A one-dimensional cluster A₂BC with contact forces

The real line holds two bosons A of mass 1, one particle B of mass 9 and a fixed centre C. H = Σpᵢ²/2mᵢ + Σgᵢⱼδ(xᵢ − xⱼ) over six pairs (ħ = 1), where g(AA) = −2, g(AB) = −2, g(AC) = −3 and g(BC) = −2. Is A₂BC stable, and where is the bottom E of its spectrum?

Decimal bounds, including those on the margin of stability, are rounded outwards (lower ones down, upper ones up). Percentages come from the printed bounds.

A pair of reduced mass μ has the cusp exp(−κ|x|), with κ = −μg: κ(AA) = 2 × 1/2 = 1, κ(AB) = 2 × 9/10 = 9/5, κ(AC) = 3 × 1 = 3 and κ(BC) = 2 × 9 = 18. So A₂ is bound at −½ × 1 × 2 = −1, AB is bound at −½ × 9/5 × 2 = −9/5, AC is bound at −½ × 3 × 3 = −9/2 and BC is bound at −½ × 18 × 2 = −18.

Share each particle's kinetic energy equally among its attractive pairs (three for A, three for B), which then have reduced masses μ(AA) = 3/2, μ(AB) = 27/10, μ(AC) = 3 and μ(BC) = 27. That gives E ≥ −Σμg²/2 = −474/5 = −94.8000.

Barta: E is at least the least Hψ/ψ of any positive ψ. The product ψ of the six cusps cancels every δ, and decays in each gap at the rate a = Σκ of the pairs spanning it. With vᵢ = −∂ᵢ ln ψ/mᵢ, the six orderings up to reflection have
ordering | a | v | Hψ/ψ = −Σ½mv² | probability, rounded to sum to 1
AABC | 29/5, 48/5, 24 | −29/5, −19/5, −8/5, 0 | −841/50 − 361/50 − 288/25 = −889/25 | 0.2110
AACB | 29/5, 48/5, 108/5 | −29/5, −19/5, 0, 12/5 | −841/50 − 361/50 − 648/25 = −1249/25 | 0.2344
ABAC | 29/5, 119/5, 24 | −29/5, −2, −1/5, 0 | −841/50 − 18 − 1/50 = −871/25 | 0.0851
ABCA | 29/5, 119/5, 29/5 | −29/5, −2, 0, 29/5 | −841/50 − 18 − 841/50 = −1291/25 | 0.3521
ACAB | 29/5, 119/5, 108/5 | −29/5, 0, 11/5, 12/5 | −841/50 − 121/50 − 648/25 = −1129/25 | 0.0946
BAAC | 108/5, 119/5, 24 | −12/5, −11/5, −1/5, 0 | −648/25 − 121/50 − 1/50 = −709/25 | 0.0228
The least value, in ABCA, proves E ≥ −1291/25 = −51.6400. The probabilities go as 1/Πa, and averaging with their unrounded values gives E ≤ −45.2795.

The v need not be a gradient. Squaring ∂ᵢ + mᵢvᵢ proves E ≥ −max Σ½mv² whenever the separation speeds of two neighbours, before and after their exchange, add up to at least −2g: 4 for AA, 4 for AB, 6 for AC and 4 for BC. The centre C keeps v = 0. The optimum rounds to this, with v reversed and negated in mirror images.
ordering | v | Σ½mv²
AABC | −6.44, −4.44, −1.83, 0 | 45.66365
AACB | −5.87, −3.87, 0, 2.17 | 45.90695
ABAC | −6.22, −2.4, −1.01, 0 | 45.77425
ABCA | −5.54, −2, 0, 4.99 | 45.79585
ACAB | −5.15, 0, 2.13, 2.59 | 45.71615
BAAC | −3.03, −2.85, −0.85, 0 | 45.73655
In ABCA, for instance, AB has 3.54 + 0.46 = 4 with BACA, BC has 2 + 2 = 4 with ACBA and CA has 4.99 + 1.01 = 6 with ABAC. Hence E ≥ −45.90695.

For an upper bound, let the rate in a gap depend freely on the two groups that it separates: a = 5.6 for A–ABC, 21.7 for B–A₂C, 25.3 for C–A₂B, 9.7 for A₂–BC and 24.1 for AB–AC.
ordering | probability, rounded to sum to 1 | v | Σ½mv² | contacts Σga
AABC | 0.2016 | −5.6, −4.1, −26/15, 0 | 37.61 | −11.2 − 19.4 − 50.6 = −81.2
AACB | 0.2351 | −5.6, −4.1, 0, 217/90 | 50.25 | −11.2 − 29.1 − 43.4 = −83.7
ABAC | 0.0812 | −5.6, −37/18, −1.2, 0 | 35.41 | −11.2 − 48.2 − 75.9 = −135.3
ABCA | 0.3666 | −5.6, −37/18, 0, 5.6 | 50.37 | −11.2 − 48.2 − 16.8 = −76.2
ACAB | 0.0946 | −5.6, 0, 2.4, 217/90 | 44.72 | −16.8 − 72.3 − 43.4 = −132.5
BAAC | 0.0209 | −217/90, −2.4, −1.2, 0 | 29.76 | −43.4 − 48.2 − 75.9 = −167.5
The unrounded entries give E ≤ −45.4167, and sums of 3, 8 and 24 such functions, with identical particles told apart and then symmetrized, give −45.4541, −45.5240 and −45.5721 (1.2 s).

Against E ≤ −45.5721, relative gaps are 108% for shared kinetic energy, 13% for Barta and 0.48% for the unrounded v, whose bound is −45.7901 (10 ms). Uncertified, the optimum's multipliers (and the trial state) give probability 0.398 (0.379) to ABCA, 0.247 (0.241) to AACB and 0.176 (0.188) to AABC, the trial state's three likeliest orderings, while ⟨δ⟩ is 3.06 (2.99) for AA, 4.55 (4.49) for AB, 4.88 (4.85) for AC and 19.00 (19.04) for BC.

The same bound on the fragments gives thresholds of at least −29.1877 for A + ABC, −19 for A₂ + BC, at least −12.7552 for B + A₂C, −63/10 for AB + AC and at least −6.1753 for C + A₂B. So A₂BC is stable, by at least 16.3844, or about 36% of |E|.